Quantum energy of scalar vibrations on a two-dimensional net with coordination 3, 4 and 5 at T = 1/10

The infinite net has sites A to E in each cell (r₁,r₂). The bonds are A–A(0,1), A–B, A–D, A–D(0,−1), B–E, B–E(0,−1), C–C(0,1), C–D, C–E(−1,0), E–E(0,1) and their translates, where a bare letter means cell 0. Each site has one displacement u, with mass 1. Bonds have energy ½κ(u − u′)², with κ = 1 on every bond. With ħ and Boltzmann's constant 1, bound W, the excess of the quantum over the classical mean energy per mode.

Bounds are rounded outwards (lower ones down, upper ones up), and the gaps between them come from the printed numbers.

W is the mean of g = T(y coth y − 1), y = 5√x, over the eigenvalues x = ω² of D, the matrix of force constants. As a sum of 2Tx/(x + ν²) over Matsubara frequencies ν, g(x) has derivatives of alternating sign. The absolute entries of D map the site weights (2, 1, 1, 1, 2) to (17, 9, 9, 8, 17), at most 9 times as much, so x ≤ 9.

Summing the squares in a row of Dᵏ gives the diagonal of D²ᵏ.
At A, D²: 5² + 5×1² = 30; D⁴: 30² + 2×9² + 8² + 2×7² + 10×1² = 1234; D⁶: 190² + 2×71² + 56² + 2×43² + 2×13² + 6×11² + 2×10² + 4×2² + 10×1² = 54306.
At B, D²: 3² + 3×1² = 12; D⁴: 12² + 8² + 2×7² + 10×1² = 316; D⁶: 58² + 56² + 2×43² + 4×11² + 4×10² + 2×8² + 2×2² + 12×1² = 11230.
At C, D²: 4² + 4×1² = 20; D⁴: 20² + 9² + 2×8² + 7² + 2×2² + 8×1² = 674.
At D, D²: 3² + 3×1² = 12; D⁴: 12² + 3×7² + 9×1² = 300; D⁶: 57² + 3×43² + 12² + 2×11² + 4×10² + 2×8² + 3×2² + 12×1² = 9734.
At E, D²: 5² + 5×1² = 30; D⁴: 30² + 3×9² + 2×7² + 2×2² + 7×1² = 1256.

For k = 0, 1, …, the moments mₖ = ⟨xᵏ⟩ begin 1, 4, 104/5, 608/5, 756, 4876, 32242, 1086056/5. The means of (9 − x)xᵏ begin 5, 76/5, 328/5, 1692/5, 1928, 11642.

A Gauss, Radau or Lobatto rule replaces the spectrum by a few weighted nodes with the same moments up to order K, fixing none, one or both ends of x's range as nodes. The others are the roots of a polynomial that is orthogonal under the weight which vanishes at those ends. The rule integrates a Hermite interpolant of g, whose remainder has one sign, so rules with a node at 0 give lower bounds and the others upper bounds.
K = 1: Lobatto gives (5/9) g(0) + (4/9) g(9), so W ≥ 0.622.
   Gauss gives g(4), so W ≤ 0.901.
K = 2: Radau gives (3/13) g(0) + (10/13) g(26/5), so W ≥ 0.800.
   Radau gives (125/149) g(76/25) + (24/149) g(9) ≈ 0.647 + 0.226, so W ≤ 0.873.
K = 3: Lobatto gives (101/615) g(0) + 0.7519 g(82/19) + (112/1335) g(9) ≈ 0 + 0.706 + 0.117, so W ≥ 0.823.
   Gauss, from the roots of 5x² − 40x + 56, gives 0.5000 g((20 − 2√30)/5) + 0.5000 g((20 + 2√30)/5) ≈ 0.2863 + 0.5720, so W ≤ 0.859.
K = 4: Radau, from the roots of 84x² − 773x + 1466, gives (303/3665) g(0) + 0.5159 g(2.673) + 0.4014 g(6.530) ≈ 0 + 0.3701 + 0.4727, so W ≥ 0.842.
   Radau, from the roots of 6x² − 43x + 52, gives 0.4243 g((43 − √601)/12) + 0.5439 g((43 + √601)/12) + (24/755) g(9) ≈ 0.221 + 0.591 + 0.045, so W ≤ 0.857.
K = 5: Lobatto, from the roots of 1313x² − 11104x + 18691, gives 0.06424 g(0) + 0.4681 g(2.319) + 0.45238 g(6.1376) + 0.01532 g(9) ≈ 0 + 0.3096 + 0.5151 + 0.0214, so W ≥ 0.8461.
   Gauss, from the roots of 606x³ − 7122x² + 22939x − 17308, gives 0.27745 g(1.0881) + 0.4136 g(3.855) + 0.3089 g(6.810) ≈ 0.1170 + 0.3647 + 0.3722, so W ≤ 0.8539.
K = 6: Radau, from the roots of 8654x³ − 118690x² + 483875x − 543580, gives 0.045082 g(0) + 0.37389 g(1.8488) + 0.35306 g(4.8256) + 0.2279666 g(7.040678) ≈ 0 + 0.2168 + 0.3525 + 0.2796, so W ≥ 0.8489.
   Radau, from the roots of 108070x³ − 1147562x² + 3212671x − 2024684, gives 0.215436 g(0.88874) + 0.400929 g(3.25634) + 0.375929 g(6.4736) + 0.00770625 g(9) ≈ 0.0800 + 0.3217 + 0.4407 + 0.0108, so W ≤ 0.8532.

Gaps are relative to the last row's midpoint, W ≈ 0.851, and some odd K are skipped.
K | W ≥ | W ≤ | gap/W
6 | 0.8489 | 0.8532 | 0.51%
7 | 0.8496 | 0.8523 | 0.32%
8 | 0.8506 | 0.8521 | 0.18%
10 | 0.85118 | 0.85173 | 0.065%
12 | 0.85136 | 0.85158 | 0.026%
14 | 0.851437 | 0.851522 | 0.010%
16 | 0.851463 | 0.851498 | 0.0041%
18 | 0.851474 | 0.851488 | 0.0016%
20 | 0.8514785 | 0.8514840 | 0.00065%
These rules and 20 exact moments took 0.2 s. The Wigner–Kirkwood series begins 10/3 − 260/9 + 76000/189 − 6250 ≈ −5873, with growing terms. Over a range of T, K = 8 gives:
T | W ≥ | W ≤
2/5 | 0.584036 | 0.584037
1/5 | 0.75444 | 0.75460
1/10 | 0.8506 | 0.8521
1/20 | 0.8992 | 0.9020
1/40 | 0.9235 | 0.9270

Taking diagonal elements on B alone, with moments 1, 3, 12, 58, 316, 1846, …, bounds its kinetic energy per coordinate: 0.4136478 ≤ ⟨p²/2m⟩ ≤ 0.4136504, where classically it is 1/20.